16 free fermions in a polyomino of 14 squares

A B C ·
D E F G
H I J K
L M N ·

A to N are unit squares. Spinless fermions fill the lowest 16 levels λₙ of the continuum −∇² in their union, which has hard walls. Bound each level and the total energy. How evenly do they spread?

Bounds are rounded outwards (lower ones down, upper ones up). Gaps and percentages come from the printed bounds.

With area 14, the Li–Yau bound on the sum is 2π×16²/14 ≥ 114.8. Cutting the region into rectangles, and freeing each side that isn't entirely wall, lowers every level. A rectangle's levels are π² times the sum of (half-waves/length)² along x and y:

piece | size | hard on | levels/π²
ABCDEFHIJLMN | 3×4 | left, bottom, top | (1/6)² + (1/4)² = 13/144; (1/6)² + (1/2)² = 5/18; (1/2)² + (1/4)² = 5/16; (1/2)² + (1/2)² = 1/2; (1/6)² + (3/4)² = 85/144; (5/6)² + (1/4)² = 109/144; (1/2)² + (3/4)² = 13/16; (5/6)² + (1/2)² = 17/18; (1/6)² + 1 = 37/36; (1/2)² + 1 = 5/4; (5/6)² + (3/4)² = 181/144; (7/6)² + (1/4)² = 205/144; (1/6)² + (5/4)² = 229/144; (7/6)² + (1/2)² = 29/18; too high: (5/6)² + 1 = 61/36
GK | 1×2 | right, bottom, top | (1/2)² + (1/2)² = 1/2; (1/2)² + 1 = 5/4; too high: (1/2)² + (3/2)² = 5/2

Hard partitions raise every level:

piece | size | levels/π²
ABCDEFHIJLMN | 3×4 | (1/3)² + (1/4)² = 25/144; (1/3)² + (1/2)² = 13/36; (2/3)² + (1/4)² = 73/144; (1/3)² + (3/4)² = 97/144; (2/3)² + (1/2)² = 25/36; (2/3)² + (3/4)² = 145/144; 1 + (1/4)² = 17/16; (1/3)² + 1 = 10/9; 1 + (1/2)² = 5/4; (2/3)² + 1 = 13/9; 1 + (3/4)² = 25/16; (1/3)² + (5/4)² = 241/144; (4/3)² + (1/4)² = 265/144; 1 + 1 = 2; too high: (2/3)² + (5/4)² = 289/144
GK | 1×2 | 1 + (1/2)² = 5/4; 1 + 1 = 2; too high: 1 + (3/2)² = 13/4

Crouzeix–Raviart levels μₙ on triangles of diameter at most h give 1/λₙ ≤ 1/μₙ + (0.1893h)² (Liu). This proves λ₁₉ ≥ 21.2, which lets the Lehmann–Goerisch method turn 18 piecewise polynomial Ritz functions into lower bounds. Level by level, there are four lower bounds and two upper ones:

n | ≥ cut | ≥ enclosing 4×4 box | ≥ Liu | ≥ Lehmann | ≤ Ritz | ≤ partitioned
1 | 0.89 | 1.23 | 1.47 | 1.47895 | 1.47896 | 1.72
2 | 2.74 | 3.08 | 3.48 | 3.49813 | 3.49814 | 3.57
3 | 3.08 | 3.08 | 3.74 | 3.77160 | 3.77161 | 5.01
4 | 4.93 | 4.93 | 6.33 | 6.36898 | 6.36899 | 6.65
5 | 4.93 | 6.16 | 6.46 | 6.52776 | 6.52779 | 6.86
6 | 5.82 | 6.16 | 6.91 | 6.96375 | 6.96377 | 9.94
7 | 7.47 | 8.01 | 9.81 | 9.91464 | 9.91467 | 10.49
8 | 8.01 | 8.01 | 10.39 | 10.51162 | 10.51168 | 10.97
9 | 9.32 | 10.48 | 10.78 | 10.87989 | 10.87994 | 12.34
10 | 10.14 | 10.48 | 11.18 | 11.31426 | 11.31432 | 12.34
11 | 12.33 | 11.10 | 13.38 | 13.54950 | 13.54958 | 14.26
12 | 12.33 | 12.33 | 14.84 | 15.06384 | 15.06397 | 15.43
13 | 12.40 | 12.33 | 15.04 | 15.26977 | 15.26991 | 16.52
14 | 14.05 | 15.42 | 16.21 | 16.42381 | 16.42450 | 18.17
15 | 15.69 | 15.42 | 16.55 | 16.78486 | 16.78559 | 19.74
16 | 15.90 | 16.03 | 19.01 | 19.35274 | 19.35504 | 19.74

Below, bracketing sums the cut and partitioned columns, and the finer Liu row and the last row sum theirs. The other rows are separate runs. Rows with a polynomial degree use Lehmann–Goerisch and Ritz, on meshes that are plain or graded towards the re-entrant corners. Liu's totals are compared with the last upper bound.

method | size | total ≥ | total ≤ | gap/upper | time
bracketing | 2 and 2 pieces | 140 | 184 | 24% | –
Liu, h = 0.50 | 320 edges | 141.0 | – | 16% | 40 ms
Liu, h = 0.13 | 5312 edges | 165.5 | – | 1.3% | 0.7 s
degree 2 | 97 functions | no bound, as Ritz value 18 is 23.44 | 176.5 | – | 8 ms
degree 3 | 229 functions | 164.0 | 168.5 | 2.7% | 30 ms
degree 3, graded | 433 functions | 165.5 | 168.3 | 1.7% | 40 ms
degree 5, graded | 1821 functions | 167.6741 | 167.6785 | 0.0026% | 0.1 s

A uniform gas would have 1.14 particles per unit area. The trial determinant has these densities, uncertified:

0.88 1.13 0.90    ·
1.20 1.52 1.50 0.87
1.20 1.52 1.50 0.87
0.88 1.13 0.90    ·